Is there a complete gap above band 1 of a face-centred cubic lattice with space group Fm3̄m?

An atom in the infinite continuum has H = −∇² + V with

V = 8 cos x cos y cos z − 5 (cos 3x cos y cos z + cyclic).

Lengths are in units of a/2π and energies of (2πħ/a)²/2m, for a cube of side a. Reciprocal vectors G = (h, j, l) have integer entries that are all even or all odd, and |G|² = h² + j² + l². Bound Δ = min E₂(k) − max E₁(k), over the whole Brillouin zone of the primitive cell. “+ cyclic” adds the two images, under x → y → z → x, of all the terms before it in its sum.

Bounds are rounded outwards (lower ones down, upper ones up), and squared distances are rounded up. Percentages and bounds on Δ come from the printed numbers, unless marked “before rounding” or “by slope”.

Term by term V ≥ −(8×1 + 5×3) = −23, and subdividing the cell proves V ≥ v = −8.19. Treated as separate oscillators (uncertified), the wells give no gap above band 1, to the digits shown.

well at (in units of π) | per primitive cell | V | curvatures κ | quanta √(2κ) | lowest level
(0.24, 0.24, 0.76) | 8 | −8.18 | 14.5, 14.5, 36.3 | 5.39, 5.39, 8.52 | 1.47
(0, 0, 0) | 1 | −7.00 | 47.0, 47.0, 47.0 | 9.70, 9.70, 9.70 | 7.55

Symmetry and time reversal leave 1/48 of the zone, a polyhedron with corners Γ = (0, 0, 0), L = (1/2, 1/2, 1/2), X = (1, 0, 0), U = (1, 1/4, 1/4), K = (3/4, 3/4, 0) and W = (1, 1/2, 0), where |k|² ≤ 5/4. Plane waves up to a cutoff give upper bounds. On the rest H(k) ≥ d(G) = (|G| − |k|max)² − 8.19. If every d exceeds −0.5, subtracting Σ V|G⟩⟨G|V/(d + 0.5) over them (Schur) gives a lower matrix, whose levels below −0.5 are lower bounds at every k. Where a coarse search puts the edges, the two matrices give:

G² up to | waves | least d | E₁ at W | E₂ at X
8 | 27 | (√11 − 1.12)² − 8.19 ≈ −3.4 | ≤ −1.60, no lower bound | ≤ −0.25, no lower bound
16 | 65 | (√19 − 1.12)² − 8.19 ≈ 2.3 | [−3.06, −2.04] | [−1.75, −0.95]
27 | 169 | (√32 − 1.12)² − 8.19 ≈ 12.4 | [−2.269, −2.247] | [−1.184, −1.127]
40 | 283 | (√43 − 1.12)² − 8.19 ≈ 21.4 | [−2.2598, −2.2545] | [−1.1603, −1.1562]
56 | 459 | (√59 − 1.12)² − 8.19 ≈ 34.9 | [−2.25801, −2.25740] | [−1.15905, −1.15855]

With 459 waves, the symmetry points and corners show that Δ ≤ −1.15 + 2.26 = 1.11:

k | levels for V = 0 | E₁ | E₂
Γ | 0, 3 (×8) | [−2.52, −2.51] | [−0.61, −0.60]
L | 3/4 (×2) | [−2.34, −2.33] | [−1.13, −1.12]
X | 1 (×2) | [−2.26, −2.25] | [−1.16, −1.15]
W | 5/4 (×4) | [−2.26, −2.25] | [−1.02, −1.01]
U | 9/8 (×3) | [−2.27, −2.26] | [−1.09, −1.08]

In between, use that H(k) − |k|² is affine in k. Cut the domain into eight cells and freeze the lowest state of each centre. Its energy is at least E₁ and convex in k, so the corners prove E₁ ≤ −2.00:

corners (worst 6 cells) | top Ritz value there
Γ, L, K, W | −2.02, −2.18, −2.08, −2.00
(1/2, 0, 0), X, (1/2, 1/8, 1/8), (1/2, 1/4, 0) | −2.37, −2.05, −2.37, −2.35
(1/2, 1/8, 1/8), L, U, (1/2, 1/4, 0) | −2.33, −2.19, −2.07, −2.31
Γ, L, (1/2, 1/8, 1/8), (1/2, 1/4, 0) | −2.36, −2.09, −2.37, −2.35
(1/2, 1/4, 0), L, U, W | −2.23, −2.17, −2.16, −2.11
(1/2, 1/8, 1/8), X, U, (1/2, 1/4, 0) | −2.31, −2.13, −2.12, −2.30

For E₂, cut the domain afresh, and in each cell add to the lower matrix a large multiple of the projector on the centre's lowest state. That has rank one, so the least eigenvalue μ is still at most E₂. For any point c, μ − |k − c|² is concave in k, so its least value at the corners bounds the whole cell. With rounded entries this gives E₂ ≥ −1.41, as the worst cell keeps the better bound that the same test gave on a larger cell, from which it was cut:

corners (worst 6 cells) | μ there | c | squared distance to c | least difference | bound kept from a larger cell
Γ, X, (1/2, 1/8, 1/8), (1/2, 1/4, 0) | −0.74, −1.41, −0.91, −0.93 | (0.84, 0, 0) | 0.71, 0.03, 0.15, 0.18 | −1.45 | −1.41 on Γ, X, U, (1/2, 1/4, 0)
Γ, L, K, (1/2, 1/4, 0) | −0.80, −1.27, −1.20, −0.92 | (0.51, 0.51, 0.2) | 0.57, 0.10, 0.16, 0.11 | −1.37 | –
Γ, L, (1/2, 1/8, 1/8), (1/2, 1/4, 0) | −0.71, −1.33, −0.91, −0.93 | (0.46, 0.46, 0.46) | 0.64, 0.01, 0.23, 0.26 | −1.35 | –
(1/2, 1/8, 1/8), L, U, (1/2, 1/4, 0) | −0.95, −1.20, −1.25, −0.95 | (0.78, 0.36, 0.36) | 0.19, 0.12, 0.08, 0.23 | −1.33 | –
(1/2, 1/4, 0), L, K, W | −1.03, −1.16, −1.11, −1.14 | (0.74, 0.5, 0.26) | 0.19, 0.12, 0.14, 0.14 | −1.28 | –
(1/2, 1/4, 0), L, U, W | −1.04, −1.15, −1.16, −1.13 | (0.76, 0.47, 0.28) | 0.20, 0.12, 0.11, 0.14 | −1.27 | –

Conversely, E₁ ≥ −2.25801 at W and E₂ ≤ −1.15855 at X, so Δ ≤ 1.09946. The slack is the distance to that, as a share of its size. Now bisect the worst cell repeatedly, each half keeping its parent's bound if that is better. Here the corner values and distances aren't rounded. For comparison, the last column uses only that √(E + 8.19) has slope at most 1 in k, with at least as many cells.

cells | max E₁ ≤ | min E₂ ≥ | Δ ≥ | slack | time | Δ ≥, by slope
3 + 3 | −1.94 | −1.42 | 0.52 | 53% | 0.5 s | −6.67
8 + 8 | −2.00 | −1.41 | 0.59 | 46% | 1.7 s | −4.61
40 + 40 | −2.17 | −1.19 | 0.98 | 11% | 8.5 s | −1.91
200 + 200 | −2.246 | −1.160 | 1.086 | 1.2% | 45 s | −0.43
800 + 200 | −2.2563 | −1.1591 | 1.0972 | 0.21% | 67 s | 0.22

So 1.0972 ≤ Δ ≤ 1.09946, and the gap is complete. Before rounding, the cutoff's uncertainty in the two levels behind the upper bound makes up 50% of this interval. Discarding the cells whose bounds rule them out puts the minimum within 0.07 of X, up to symmetry.

The same proof at other depths gives:

V scaled by | max E₁ | min E₂ | Δ
0.25 | [0.59, 0.61] | [0.78, 0.79] | [0.17, 0.20]
0.5 | [−0.26, −0.24] | [0.40, 0.41] | [0.64, 0.67]
0.75 | [−1.22, −1.20] | [−0.29, −0.28] | [0.91, 0.94]
1 | [−2.25801, −2.2563] | [−1.1591, −1.15855] | [1.0972, 1.09946]